Weighted clusters for the spin-1/2 ring-exchange model on the J₁–J₂ pyrochlore lattice, J = (1, 1), K = 0.5

Spins 1/2 sit on the infinite J₁–J₂ pyrochlore lattice. Its 3D cell has four sites (A1 to A4), and A2(0,0,1) is A2 shifted by (0,0,1) cells. Each cell's 36 bonds form two symmetry classes:
class 1, J₁ = 1: A1–A2, A1–A2(0,0,1), A1–A3, A1–A3(1,0,0), A1–A4, A1–A4(0,1,0), A2–A3(1,0,0), A2–A3(0,0,−1), A2–A4(0,1,0), A2–A4(0,0,−1), A3–A4, A3–A4(−1,1,0) (first neighbours, making a connected net)
class 2, J₂ = 1: A1–A2(−1,0,0), A1–A2(0,−1,0), A1–A2(1,0,1), A1–A2(0,1,1), A1–A3(0,1,0), A1–A3(0,0,−1), A1–A3(1,−1,0), A1–A3(1,0,1), A1–A4(1,0,0), A1–A4(0,0,−1), A1–A4(−1,1,0), A1–A4(0,1,1), A2–A3, A2–A3(0,1,0), A2–A3(1,0,−1), A2–A3(1,−1,−1), A2–A4, A2–A4(1,0,0), A2–A4(0,1,−1), A2–A4(−1,1,−1), A3–A4(−1,0,0), A3–A4(0,1,0), A3–A4(−1,0,−1), A3–A4(0,1,1) (second neighbours, making a connected net)
H = Σ J Sᵢ·Sⱼ + K Σ R counts each bond once, with K = 0.5 and ħ = 1. Each cell has a term R on the rings A1–A2–A3(1,0,0)–A4(0,1,0), A1–A2–A4(0,1,0)–A3(1,0,0), A1–A2(0,0,1)–A3–A4, A1–A2(0,0,1)–A4–A3, A1–A3–A2(0,0,1)–A4 and A1–A3(1,0,0)–A2–A4(0,1,0). It is the cyclic permutation of the four spins plus its inverse. Bound the ground-state energy per site, e.

Bounds are rounded outwards (lower ones down, upper ones up), and a tiny safety margin can shift even round values. Gaps and percentages come from the printed numbers.

Let c₁, c₂ be the means of ⟨S·S⟩ over each class and r that of ⟨R⟩ over the rings. Then e = 3c₁ + 6c₂ + 0.75 r. One bond has S·S = −3/4, 1/4 at total spin 0, 1, with levels −0.75, 0.25. R lies between −2 and 2. Term by term, e ≥ −9 × 0.75 − (3/2) × 1 = −8.2500.

Any state bounds e from above. These repeat a unit along the given cell vectors, perhaps with commuting or disjoint gates on top, so that interval arithmetic can evaluate them on the infinite lattice.
optimized unit | repeated by | e ≤
four unentangled spins | (1,0,0) (0,1,0) (0,0,1) | −0.9166
one 16-site cluster | (1,0,2) (1,0,0) (1,−2,0) | −1.0458
one 16-site cluster joined by four 4-site gates | (1,0,2) (1,0,0) (1,−2,0) | −1.1054

For Anderson's cluster bound, spread one cell's total couplings, 12 for c₁, 24 for c₂ and 3 for r, over the matching terms in a cluster, to make an operator W. Averaged over its symmetry copies, ⟨W⟩ = 4e in the ground state, so e ≥ λ/4 for its lowest eigenvalue λ. The weights can be tuned, and other terms added with weights that cancel over equivalent places, since neither changes that average. These are six of 50 clusters tried with tuned weights, each the best trade-off of bound and simplicity in its size range, except V, picked as a weaker contrast:
I, A1 with six of its 18 neighbours: A1, A2, A3, A4, A2(0,0,1), A3(1,0,0), A4(0,1,0)
II, a tetrahedron with five of its 37 neighbours: A1, A2, A3, A4, A2(0,0,1), A3(1,0,0), A4(0,1,0), A1(−1,0,0), A1(0,−1,0)
III, A1 with ten of its 18 neighbours: A1, A2, A3, A4, A2(0,0,1), A3(1,0,0), A4(0,1,0), A3(0,0,−1), A4(0,0,−1), A2(−1,0,0), A2(0,−1,0)
IV, a triangle with ten of its 33 neighbours: A1, A2, A4, A3, A3(1,0,0), A2(0,0,1), A4(0,1,0), A2(0,−1,0), A4(0,0,−1), A3(0,0,−1), A3(1,−1,0), A2(−1,0,0), A4(1,0,0)
V, A1 with six of its 18 neighbours and six further sites: A1, A2, A3, A4, A2(0,0,1), A3(1,0,0), A4(0,1,0), A1(1,0,0), A1(−1,0,0), A1(0,1,0), A1(0,−1,0), A1(0,0,1), A1(0,0,−1)
VI, a class-1 tetrahedron with twelve of its 36 neighbours: A1, A2, A3(1,0,0), A4(0,1,0), A3, A4, A1(1,0,0), A1(0,1,0), A1(0,0,−1), A2(0,0,1), A3(0,1,0), A3(0,0,−1), A4(1,0,0), A4(0,0,−1), A2(1,0,1), A2(0,1,1)

The table has certified lower bounds on e, with the number of free weights in brackets. The gap is from a row's best bound to the best trial state's energy, relative to 1.2929, that state's depth below the infinite-temperature energy 0.1875.
cluster | sites | bonds by class | equal weights | tuned weights | added pair terms | added four-site terms | gap | seconds
I | 7 | 12+6 | −2.2501 | −2.1203 (1) | none free | none free | 78% | <0.1
II | 9 | 14+10 | −2.3288 | −1.8942 (13) | −1.8940 (16) | −1.8285 (117) | 56% | 0.9
III | 11 | 17+16 | −2.1562 | −1.7873 (18) | −1.7794 (26) | not run | 52% | 0.6
IV | 13 | 20+21 | −2.0335 | −1.6691 (20) | −1.6621 (34) | not run | 43% | 3
V | 13 | 18+18 | −2.0872 | −1.8063 (3) | −1.7770 (4) | −1.7396 (14) | 49% | 2
VI | 16 | 30+24 | −1.7886 | −1.5689 (3) | none free | not run | 36% | 12
On VI, tuned weights close 32% of the gap from −1.7886 and added pair terms none.

Number the sites of V from 1 to 13. Each row's terms share its weight evenly.
for | terms | equal weight | mean in a ground state of that W | tuned weight
c₁ | 1–2, 1–3, 1–4, 1–5, 1–6, 1–7 | 4 | −0.171 | 1.62
c₁ | 2–6, 2–7, 3–4, 3–5, 4–5, 6–7 | 4 | −0.009 | 6.55
c₁ | 2–13, 3–9, 4–11, 5–12, 6–8, 7–10 | 4 | −0.149 | 3.83
c₂ | 2–3, 2–4, 3–7, 4–6, 5–6, 5–7 | 8 | −0.104 | 14.46
c₂ | 2–8, 2–10, 3–11, 3–12, 4–9, 4–12, 5–9, 5–11, 6–10, 6–13, 7–8, 7–13 | 16 | −0.274 | 9.54
r | 1–2–6–7, 1–2–7–6, 1–3–5–4, 1–5–3–4, 1–5–4–3, 1–6–2–7 | 3 | −0.604 | 3
Equal weights let c₂ be −0.274 on 2–8 but −0.104 on the equivalent 2–3. Tuning gives these two terms the weights 0.80 and 2.4, and both means become −0.181 in a mixture of the tuned W's lowest states. For total Sᶻ = 1/2, 3/2, 5/2, 7/2, 9/2, W's lowest levels are −7.2257, −7.1642, −7.0414, −6.8355, −3.3637, and no other sector goes below the least of them. With these rounded weights, interval Cholesky factorization proves W ≥ −7.2258, so e ≥ −1.8065. The table's −1.8063 comes from a separate certificate, with the weights tuned to seven decimals.

That optimum still tells apart operators that the lattice makes equivalent. Added terms equalize the set below.
added terms | mean beforehand | weight
S·S on 1–8, 1–9, 1–10, 1–11, 1–12, 1–13 | −0.005 | −2.06
S·S on 2–5, 3–6, 4–7 | 0.094 | 2.06
The six earlier weights are now 0.41, 7.84, 3.75, 13.61, 10.39, 3. With this rounding, W ≥ −7.1080, so e ≥ −1.7770, a gain of 0.0295.

The best lower bound is the table's entry for VI with tuned weights, whose certificate isn't printed. So −1.5689 ≤ e ≤ −1.1054, which is 0.1888 to 0.6523 below the unentangled state's −0.9166.
uncertified mean | optimum of cluster VI | best trial state | difference × coefficient in e
c₁ | −0.0620 | −0.1116 | −0.1488
c₂ | −0.2050 | −0.0806 | 0.7464
r | −0.2040 | −0.3831 | −0.1343
The last column adds up to 0.4633, which differs from cluster VI's gap of 0.4635 owing to rounding.

Retuning cluster IV, without added terms, at other values of K gives these bounds, beside its uncertified means:
K | e ≥ | c₁ | c₂ | r
−0.1 | −1.4102 | −0.05 | −0.21 | 0.16
0.1 | −1.4113 | −0.07 | −0.20 | −0.20
0.3 | −1.5177 | −0.09 | −0.17 | −0.47
0.7 | −1.8327 | −0.09 | −0.16 | −0.56
0.9 | −2.0033 | −0.09 | −0.16 | −0.58
1.3 | −2.3578 | −0.09 | −0.15 | −0.60
Used as a trial state at another K, the original ground state has energy e + (1.5 r)(K − 0.5), which can't be below that row's bound. Since e ≤ −1.1054, K = 1.3 gives r ≥ (−2.3578 + 1.1054)/1.2 ≥ −1.044 and K = −0.1 gives r ≤ (−1.4102 + 1.1054)/(−0.9) ≤ 0.339.